Seven quantum particles joined as a network of 13 bonds: bounds from springs

Seven distinguishable particles of mass 1 move in the one-dimensional continuum at zero total momentum. They are bonded along 12, 13, 14, 15, 16, 17, 36, 37, 45, 46, 47, 56, 57, and H = Σpᵢ²/2mᵢ + Σ_bonds v(r), with ħ = 1. Bound the ground-state energy E for v = ln r and v = r³.

Bounds are rounded outwards (lower ones down, upper ones up), and the constants in their formulas in the safe direction. Percentages come from the printed numbers.

If the kinetic energy is at least Σap², with each p conjugate to its bond, then E is at least the sum of the lowest levels e(a) of ap² + v. The naive split divides each particle's 1/2m equally among its bonds. Any springs kr²/2 on the bonds give a split that wastes nothing: if their ground state has ⟨r²⟩ = (1/2)D on a bond, then a = kD²/2 and p = Σₗ⟨rₗ·r⟩pₗ/⟨r²⟩ (optimized Hall–Post). In the tables D, a and e are rounded down in turn, and sums count each bond of a row. For k = 1 the normal modes' z = ω² solve (z − 1)(z − 3)(z − 4)(z − 5)(z − 6)(z − 7) = 0, and are 1, 3, 4, 5, 6, 7, so Σω = ΣD ≈ 12.06.
bonds | naive a | D | a
12 | 1/12 + 1/2 = 7/12 | 1.274291 | 0.811908
13 | 1/12 + 1/6 = 1/4 | 0.913625 | 0.417355
14, 15 | 1/12 + 1/8 = 5/24 | 0.848556 | 0.360023
16, 17 | 1/12 + 1/8 = 5/24 | 0.846766 | 0.358506
36, 37 | 1/6 + 1/8 = 7/24 | 0.975107 | 0.475416
45 | 1/8 + 1/8 = 1/4 | 0.894427 | 0.399999
46, 47, 56, 57 | 1/8 + 1/8 = 1/4 | 0.910038 | 0.414084

For v = ln r, scaling gives e(a) ≥ −0.529838 + (ln a)/2. The best springs obey k ∝ 1/D, solved by iteration (0.09 s) and rounded.
bond | naive e | e at k = 1 | tuned k | D | a | e
12 | −0.7994 | −0.6341 | 0.49 | 1.77011 | 0.76765 | −0.6621
13 | −1.2230 | −0.9668 | 0.89 | 0.97283 | 0.42114 | −0.9623
14 (×2) | −1.3142 | −1.0407 | 1 | 0.86895 | 0.37753 | −1.0169
16 (×2) | −1.3142 | −1.0428 | 0.99 | 0.87533 | 0.37927 | −1.0146
36 (×2) | −1.1460 | −0.9017 | 0.83 | 1.04611 | 0.45415 | −0.9246
45 | −1.2230 | −0.9880 | 0.94 | 0.92057 | 0.39830 | −0.9902
46 (×4) | −1.2230 | −0.9707 | 0.92 | 0.94359 | 0.40956 | −0.9762
Summing over bonds gives E ≥ −15.6862 (naive), −12.4421 (k = 1) and −12.4316 (tuned k). Parabolas α + 5.31 kr²/2 that touch v lie above it, so envelope theory gives Σα + (1/2)Σω ≤ −16.5433 + 5.6393 × √5.31, and E ≤ −3.5484. A Gaussian with variances sD has ⟨H⟩ ≤ 1.4099/s + 6.5 ln s − 8.3716, so E ≤ −11.8054 at s = 0.217. Write it as exp(−ρ²/4s). Any function of this hyperradius ρ sees at most −0.93994∇² + 13 ln ρ − 18.875 in 6 dimensions, the operator that reproduces those terms, so E ≤ −11.9729.
Thus −12.4316 ≤ E ≤ −11.9729. Relative to ⟨T⟩ = 6.5, the three splits fall short by 57%, 7.2% and 7.1%, and the envelope misses by 130%. Tuning the springs closes 2% of the gap left at k = 1.

For v = r³, scaling gives e(a) ≥ 1.02294 a^(3/5). The best springs obey k ∝ √D, solved by iteration (0.06 s) and rounded.
bond | naive e | e at k = 1 | tuned k | D | a | e
12 | 0.7402 | 0.902722 | 1 | 1.282895 | 0.822909 | 0.910041
13 | 0.4452 | 0.605554 | 0.87 | 0.976480 | 0.414778 | 0.603308
14 (×2) | 0.3991 | 0.554176 | 0.84 | 0.917429 | 0.353503 | 0.548133
16 (×2) | 0.3991 | 0.552774 | 0.84 | 0.913329 | 0.350351 | 0.545195
36 (×2) | 0.4884 | 0.654778 | 0.9 | 1.036818 | 0.483746 | 0.661638
45 | 0.4452 | 0.590317 | 0.87 | 0.962250 | 0.402777 | 0.592773
46 (×4) | 0.4452 | 0.602702 | 0.87 | 0.977852 | 0.415944 | 0.604325
Summing over bonds gives E ≥ 5.9846 (naive), 8.032857 (k = 1) and 8.033354 (tuned k). Parabolas α + 2.02 kr²/2 that touch v lie below it, so envelope theory gives Σα + (1/2)Σω ≥ −1.3402 + 5.6572 × √2.02, and E ≥ 6.7001. A Gaussian with variances sD has ⟨H⟩ ≤ 1.41431/s + 20.4968 s^(3/2), so E ≤ 8.0777 at s = 0.292. Functions of its hyperradius see at most −0.942874∇² + 1.24603 ρ³ in 6 dimensions, so E ≤ 8.0609.
Thus 8.033354 ≤ E ≤ 8.0609. Relative to the best upper bound, the three splits fall short by 26%, 0.35% and 0.34%, and the envelope misses by 17%. Tuning the springs closes 2% of the gap left at k = 1.